Building the Kantorovich potential of four electrons on 12 sites of a square lattice

A finite lattice model has four electrons, at most one per site. The sites are A (1,0), B (2,0), C (1,1), D (3,1), E (1,2), F (2,2), G (3,2), H (4,2), J (0,3), K (2,3), L (3,3), M (4,3):

    A B
    C   D
    E F G H
  J   K L M

The Coulomb pair energy 120/r is rounded to w = 120, 85, 60, 54, 42, 40, 38, 33, 30, 29, 28 at squared distances r² = 1, 2, 4, 5, 8, 9, 10, 13, 16, 17, 18. The mean occupations are ρ = A 0.4, B 0.65, C 0.3, D 0.35, E 0.2, F 0.25, G 0.35, H 0.8, J 0.1, K 0.15, L 0.2, M 0.25. A plan is a mixture of configurations (lists of occupied sites) with these means, and V is the least mean repulsion of any plan. No quantum state with these occupations has less.

The pair energies are
    B   C  D   E   F   G   H  J   K   L   M
A 120 120 54  60  54  42  33 38  38  33  28
B      85 85  54  60  54  42 33  40  38  33
C         60 120  85  54  38 54  54  42  33
D             54  85 120  85 33  54  60  54
E                120  60  40 85  85  54  38
F                    120  60 54 120  85  54
G                        120 38  85 120  85
H                            29  54  85 120
J                                60  40  30
K                                   120  60
L                                       120

Given any potential u on the sites, call a configuration's repulsion minus its sum of u its net energy. If c is the lowest of the 495 net energies, averaging gives V ≥ c + Σ u_i ρ_i. Start from the Hartree potential Σ_{j≠i} w_ij ρ_j, rounded: u = A 223, B 207, C 249, D 274, E 239, F 284, G 310, H 205, J 156, K 241, L 266, M 244. The lowest is AEGM, with c = 313 − 223 − 239 − 310 − 244 = −703, so V ≥ −703 + 951.6 = 248.6.

If every lowest configuration has at most k electrons in a set S, but ρ(S) > k, raising u on S by δ gains δ(ρ(S) − k), until a fuller configuration ties. Each step scans many sets for an S with a large gain. It lists the configurations that are lowest, then one that ties with them soonest and its present net energy.
1. S = ABH has ρ = 1.85 but gets 1 from AEGM. AEHL has 2 there, at 305 − 223 − 239 − 205 − 266 = −628, so δ = 75. Now u = (298, 282, 249, 274, 239, 284, 310, 280, 156, 241, 266, 244), c = −778, V ≥ 312.35.
2. S = BCDEFGHJKLM has ρ = 3.6 but gets 3 from AEGM, AEHL, AFHL. BEHL has 4 there, at 313 − 282 − 239 − 280 − 266 = −754, so δ = 24. Now u = (298, 306, 273, 298, 263, 308, 334, 304, 180, 265, 290, 268), c = −850, V ≥ 326.75.
3. S = BDHJM has ρ = 2.15 but gets at most 2 from AEGM, AEHL, AFHL, BEHL. BFHJ has 3 there, at 278 − 306 − 308 − 304 − 180 = −820, so δ = 30. Now u = (298, 336, 273, 328, 263, 308, 334, 334, 210, 265, 290, 298), c = −910, V ≥ 331.25.
4. S = ACGHM has ρ = 2.1 but gets 1 from BEHL, BFHJ. ABFH has 2 there, at 369 − 298 − 336 − 308 − 334 = −907, so δ = 3. Now u = (301, 336, 276, 328, 263, 308, 337, 337, 210, 265, 290, 301), c = −913, V ≥ 334.55.
5. S = CDEFGH has ρ = 2.25 but gets at most 2 from ABFH, ABGM, ABHL, ADHK, BEGM, BEHL, BFHJ, BFHM. BDEH has 3 there, at 360 − 336 − 328 − 263 − 337 = −904, so δ = 9. Now u = (301, 336, 285, 337, 272, 317, 346, 346, 210, 265, 290, 301), c = −931, V ≥ 336.8.
6. S = ACGHJLM has ρ = 2.4 but gets at most 2 from ABFH, ADHK, BDEH, BEGM, BEHL, BFHJ, BFHM. BCHL has 3 there, at 330 − 336 − 285 − 346 − 290 = −927, so δ = 4. Now u = (305, 336, 289, 337, 272, 317, 350, 350, 214, 265, 294, 305), c = −939, V ≥ 338.4.
7. S = ACGHJM has ρ = 2.2 but gets at most 2 from ABFH, ADHK, BCHL, BEGM, BEHL, BFHJ, BFHM. BCGM has 3 there, at 344 − 336 − 289 − 350 − 305 = −936, so δ = 3. Now u = (308, 336, 292, 337, 272, 317, 353, 353, 217, 265, 294, 308), c = −945, V ≥ 339.
8. S = CDEFGH has ρ = 2.25 but gets 2 from ABFH, ADHK, BCGM, BCHL, BEGM, BFHJ, BFHM. ADEH has 3 there, at 326 − 308 − 337 − 272 − 353 = −944, so δ = 1. Now u = (308, 336, 293, 338, 273, 318, 354, 354, 217, 265, 294, 308), c = −947, V ≥ 339.25.
9. S = AGHJLM has ρ = 2.1 but gets 2 from ABFH, ADEH, ADFH, ADHK, BCGM, BCHL, BEGH, BEGM, BFHJ, BFHM. ADHJ has 3 there, at 272 − 308 − 338 − 354 − 217 = −945, so δ = 2. Now u = (310, 336, 293, 338, 273, 318, 356, 356, 219, 265, 296, 310), c = −951, V ≥ 339.45.

The lowest configurations can now be mixed into ρ, and such a plan attains the bound:
probability | configuration | repulsion | sum of u
0.2 | BCHL | 85 + 42 + 38 + 38 + 42 + 85 = 330 | 1281
0.15 | ADFH | 54 + 54 + 33 + 85 + 85 + 60 = 371 | 1322
0.15 | ADHK | 54 + 33 + 38 + 85 + 54 + 54 = 318 | 1269
0.1 | BCGM | 85 + 54 + 33 + 54 + 33 + 85 = 344 | 1295
0.1 | BEGH | 54 + 54 + 42 + 60 + 40 + 120 = 370 | 1321
0.1 | BEGM | 54 + 54 + 33 + 60 + 38 + 85 = 324 | 1275
0.05 | ABFH | 120 + 54 + 33 + 60 + 42 + 60 = 369 | 1320
0.05 | ADHJ | 54 + 33 + 38 + 85 + 33 + 29 = 272 | 1223
0.05 | BFHM | 60 + 42 + 33 + 60 + 54 + 120 = 369 | 1320
0.05 | BGHJ | 54 + 42 + 33 + 120 + 38 + 29 = 316 | 1267
Hence V = 0.2·330 + 0.15·371 + 0.15·318 + 0.1·344 + 0.1·370 + 0.1·324 + 0.05·369 + 0.05·272 + 0.05·369 + 0.05·316 = 339.45, which is 135.9 below the mean field, Σ_{i<j} w_ij ρ_i ρ_j ≈ 475.35. Relative to that 135.9, the gap was 67% initially, 9.3% after step 2, 1.9% after step 5, 0.33% after step 7 and 0.15% after step 8.

An error in the potential leaves the bound valid, at this price:
change | a lowest configuration | change in c | change in Σ u_i ρ_i | loss
u_H + 5 | ABFH | −5 | 4 | 1
u_H − 5 | BCGM | 0 | −4 | 4
u_D + 5 | ADEH | −5 | 1.75 | 3.25
u_D − 5 | ABFH | 0 | −1.75 | 1.75
u_F + 5 | ABFH | −5 | 1.25 | 3.75
u_F − 5 | ADEH | 0 | −1.25 | 1.25
u_L + 5 | BCHL | −5 | 1 | 4
u_L − 5 | ABFH | 0 | −1 | 1